Ground-state bootstrap of coupled anharmonic modes

On the whole of ℝ², with ħ = 1, H = ½(p_x² + p_y²) + V and
  V = x² + 0.1x⁴ + 2y² + 0.5y⁴ − x²y + 0.1x²y² + 2y.
Bound the ground energy E₀ on both sides.

Bounds, including derived ones, are rounded outwards (lower ones down, upper ones up). Widths, growth factors and percentages come from the printed numbers, and keep two significant digits.

The ground state is invariant under x → −x. The partial derivatives of V are
  V_x = 0.4x³ + 0.2xy² − 2xy + 2x
  V_y = 0.2x²y + 2y³ − x² + 4y + 2
Stationarity, ⟨[H, O]⟩ = 0, gives
  O = xp_x: ⟨p_x²⟩ = 0.4⟨x⁴⟩ + 0.2⟨x²y²⟩ − 2⟨x²y⟩ + 2⟨x²⟩
  O = yp_y: ⟨p_y²⟩ = 0.2⟨x²y²⟩ + 2⟨y⁴⟩ − ⟨x²y⟩ + 4⟨y²⟩ + 2⟨y⟩
  O = p_y: 0.2⟨x²y⟩ + 2⟨y³⟩ − ⟨x²⟩ + 4⟨y⟩ + 2 = 0
So E₀ = ⟨ε⟩, with ε = 0.3x⁴ + 0.3x²y² + 1.5y⁴ − 2.5x²y + 2x² + 4y² + 3y.

Every state has ⟨O†O⟩ ≥ 0, and the ground state also has ⟨O†[H, O]⟩ ≥ 0, as O cannot lower its energy. For O = ∂_x + W, with a polynomial W, these are ⟨P⟩ ≥ 0 and ⟨N⟩ ≥ 0, where
  P = xV_x + W² − W_x, N = ½V_xx − 2WV_x + 0.5|∇W|², and likewise in the other variables.

From below:
  O = ∂_x + 1.7x − 0.1xy: P₁ = 0.4x⁴ + 0.21x²y² − 2.34x²y + 4.89x² + 0.1y − 1.7
  O = ∂_y + 0.9 + 2.1y − 0.4x² − 0.3y²: P₂ = 0.16x⁴ + 0.44x²y² + 2.09y⁴ − 2.68x²y − 1.26y³ − 0.72x² + 7.87y² + 6.38y − 1.29
  ε − 0.48P₁ − 0.49P₂ + 0.03V_y = 0.0296x⁴ − 0.0164x²y² + 0.4759y⁴ − 0.0576x²y + 0.6774y³ − 0.0244x² + 0.1437y² − 0.0542y + 1.5081
This equals 1.489 + 0.019x²y² + vᵀGv, where the positive pivots of G's Gaussian elimination show that it is a sum of squares:
  v = (y², x², y, 1), G = [0.4759, −0.0177, 0.3387, −0.056; −0.0177, 0.0296, −0.0288, −0.0122; 0.3387, −0.0288, 0.2557, −0.0271; −0.056, −0.0122, −0.0271, 0.0191], pivots ≈ 0.48, 0.029, 0.0056, 0.0014
Hence E₀ ≥ 1.489.

From above:
  O = ∂_x + 1.8x: N₃ = −1.44x⁴ − 0.72x²y² + 7.2x²y − 6.6x² + 0.1y² − y + 2.62
  O = ∂_y + 2.6y: N₄ = −1.04x²y² − 10.4y⁴ + 5.2x²y + 0.1x² − 17.8y² − 10.4y + 5.38
  −ε − 0.32N₃ − 0.22N₄ + 0.18V_y = 0.1608x⁴ + 0.1592x²y² + 0.788y⁴ − 0.912x²y + 0.36y³ − 0.09x² − 0.116y² + 0.328y − 1.662
This equals −1.9 + Σ vᵀGv:
  v = (y², x², y, 1), G = [0.788, −0.0954, 0.18, −0.24; −0.0954, 0.1608, −0.236, −0.115; 0.18, −0.236, 0.364, 0.164; −0.24, −0.115, 0.164, 0.238], pivots ≈ 0.79, 0.15, 0.015, 0.016
  v = (xy, x), G = [0.35, −0.22; −0.22, 0.14], pivots ≈ 0.35, 0.0017
Hence E₀ ≤ 1.9.

Give weight 1 to x and y and weight 2 to each momentum. Both conditions, for all O up to a total weight, and stationarity, for products of two such O, form a semidefinite program in the moments. Its least and greatest ⟨H⟩ bound E₀, and its duals are checked exactly. The width between the bounds is relative to the zero-point energy, E₀ − min V ≈ 2.03.

constraints | free moments | lower | upper | width | seconds
⟨V⟩ with position moments only | 8 | −0.4746 | none | — | 0.02
weight 2, without ⟨O†[H, O]⟩ ≥ 0 | 7 | 1.500 | none | — | 0.03
weight 2 (8 operators) | 10 | 1.500 | 1.70 | 0.099 | 0.04
weight 3 (16 operators) | 20 | 1.55304 | 1.5556 | 0.0013 | 0.07
weight 4 (30 operators) | 30 | 1.55348200 | 1.5534908 | 4.3×10⁻⁶ | 0.2
weight 5 (50 operators) | 48 | 1.55348273 | 1.55348274 | 4.9×10⁻⁹ | 0.8

Trial states give E₀ ≤ 1.5600 (Hartree product) and E₀ ≤ 1.55348274 (44 oscillator states a variable). The bootstrap's upper bound passes the first at weight 3.

With constraints left out at weight 3, each bound's distance from the opposite end of the best interval, [1.55348273, 1.55348274], grows by the factor in brackets:

restriction | lower | upper
momenta appear in no product | 1.5512 (×5.2) | 1.651 (×46)
⟨O†O⟩ only without momenta | 0.75 (×1800) | 1.603 (×23)
⟨O†O⟩ only to weight 2 | 1.500 (×120) | 1.67 (×55)
no O of weight 3 acts on x | 1.541 (×28) | 1.586 (×15)
no O of weight 3 acts on y | 1.510 (×98) | 1.653 (×47)

The same constraints bound other means. The further columns are uncertified.

mean of | certified at weight 3 | a loose optimum at weight 2, without ⟨O†[H, O]⟩ ≥ 0 | Hartree product state
y | [−0.31367, −0.31287] | −0.30 | −0.31
x² | [0.29255, 0.29351] | 0.2993 | 0.29
y² | [0.3071, 0.3084] | 0.32 | 0.31
x²y² | [0.0825, 0.0852] | 0.094 | 0.088
x⁴ | [0.2534, 0.2594] | 0.09621 | 0.24
p_x² | [0.8615, 0.8627] | 0.84 | 0.87

The loose optimum has ⟨x⁴⟩/⟨x²⟩² = 1.07, while the true ratio is in [2.941, 3.031]. A Gaussian with variances 0.29 and 0.21, centred at (0, −0.31), gives E₀ ≤ 1.5638, above the best upper bound by 0.51% of the zero-point energy. The harmonic approximation min V + ½Σω, with min V ≈ −0.4745 and ω ≈ 1.717, 2.288, gives 1.528, which is provably too low.